The magnetization curve of a spin-(1, 1, ½) Heisenberg strip with three sites and three squares per cell

Each cell n ∈ ℤ has spins aₙ, bₙ and cₙ of lengths 1, 1 and ½ (ħ = 1), and

H = H₀ − h Sᶻ_total, with H₀ = Σₙ [aₙ·bₙ + aₙ·aₙ₊₁ + bₙ·bₙ₊₁ + 0.5 (bₙ·cₙ + cₙ·aₙ₊₁)].

Bound M, the ground state's Sᶻ per cell, for h ≥ 0.

Bounds on energies, M and h are rounded outwards (lower ones down, upper ones up). Widths come from the printed bounds.

Let e(h) be the ground-state energy per cell. At h = 4, the translates of

K = 0.5 a₁·b₁ + 0.5 a₂·b₂ + a₁·a₂ + b₁·b₂ + 0.5 b₁·c₁ + 0.5 c₁·a₂ − 1.85 aᶻ₁ − 2.15 aᶻ₂ − 2.15 bᶻ₁ − 1.85 bᶻ₂ − 4 cᶻ₁

add up to H. The lowest sectors of K begin at −6.739 for total Sᶻ = ½ (35 states), −7.805 for 3/2 (26), −8.1092 for 5/2 (14) and −7.655 for 7/2 (5). So e(4) ≥ −8.110.

Below, L ≤ e comes in the same way from clusters of up to eight spins, with optimized weights. These are separate certificates, which are not printed, and L(4) = −7.847 improves on the bound from K. A matrix-product state with ⟨H₀⟩ ≤ ε and magnetization m (both rounded safely) gives e ≤ U = ε − hm, rounded up. Reversing all spins shows that M ≥ 0 for h > 0. A ground state at h is a trial state at h′, so (h′ − h)M ≤ U(h) − L(h′), and the best h′ on each side gives the last column. A cluster certificate proves M = 2.5 for h > 6.298.

h | ε | m | U | L | proved M
0 | −4.2513 | 0 | −4.2513 | −4.50001 | within ±0.50
0.5 | −4.182 | 0.2636 | −4.3138 | −4.539 | 0 to 0.73
1 | −3.9939 | 0.518 | −4.5119 | −4.742 | 0.01 to 0.93
1.5 | −3.7475 | 0.7164 | −4.8221 | −5.039 | 0.28 to 1.09
2 | −3.4389 | 0.893 | −5.2249 | −5.441 | 0.48 to 1.26
2.5 | −3.0557 | 1.0634 | −5.7142 | −5.904 | 0.67 to 1.39
3 | −2.5913 | 1.2322 | −6.2879 | −6.479 | 0.84 to 1.56
3.5 | −2.041 | 1.4015 | −6.9462 | −7.102 | 1.04 to 1.70
4 | −1.4008 | 1.5722 | −7.6896 | −7.847 | 1.21 to 1.87
4.5 | −0.6662 | 1.7451 | −8.5191 | −8.639 | 1.41 to 2.00
5 | 0.1694 | 1.921 | −9.4356 | −9.554 | 1.59 to 2.17
5.5 | 1.1171 | 2.1014 | −10.4406 | −10.517 | 1.80 to 2.31
6 | 2.2256 | 2.294 | −11.5384 | −11.6 | 2.04 to 2.43
6.5 | 3.5 | 2.5 | −12.75 | −12.75 | 2.5

The trial magnetization rises at every step of this grid until it saturates.

At h = 3, the rows 2 and 4 give (−5.441 + 6.2879)/1 ≤ M ≤ (−6.2879 + 7.847)/1. That interval depends on the cluster (a run of sites in the order a₁, b₁, c₁, a₂, …) as follows.

best of up to three clusters of each length, by the sum of both L | L(2) | L(4) | M(3) | width, as a part of saturation | time
a₁…b₂ | −5.84 | −8.11 | 0.44 to 1.83 | 56% | 0.09 s
a₁…c₂ | −5.818 | −8.104 | 0.46 to 1.82 | 54% | 0.2 s
a₁…a₃ | −5.65 | −7.932 | 0.63 to 1.65 | 41% | 0.7 s
first table (up to 8 spins) | −5.441 | −7.847 | 0.84 to 1.56 | 29% | 1 s

The rounded table can't prove an exactly flat plateau, but it limits how wide one can be. A state of magnetization M has ⟨H₀⟩ ≥ L + hM for every row of the first table. To be a ground state it must lie at or below every trial energy, which is possible only between the fields listed here for chosen values of M.

M | ⟨H₀⟩ ≥ | lowest h | highest h
1/2 | −4.242 | (−4.242 + 4.2513)/0.5 ≥ 0.01 | (−3.4389 + 4.242)/(0.893 − 0.5) ≤ 2.05
3/2 | −1.847 | (−1.847 + 2.5913)/(1.5 − 1.2322) ≥ 2.77 | (0.1694 + 1.847)/(1.921 − 1.5) ≤ 4.79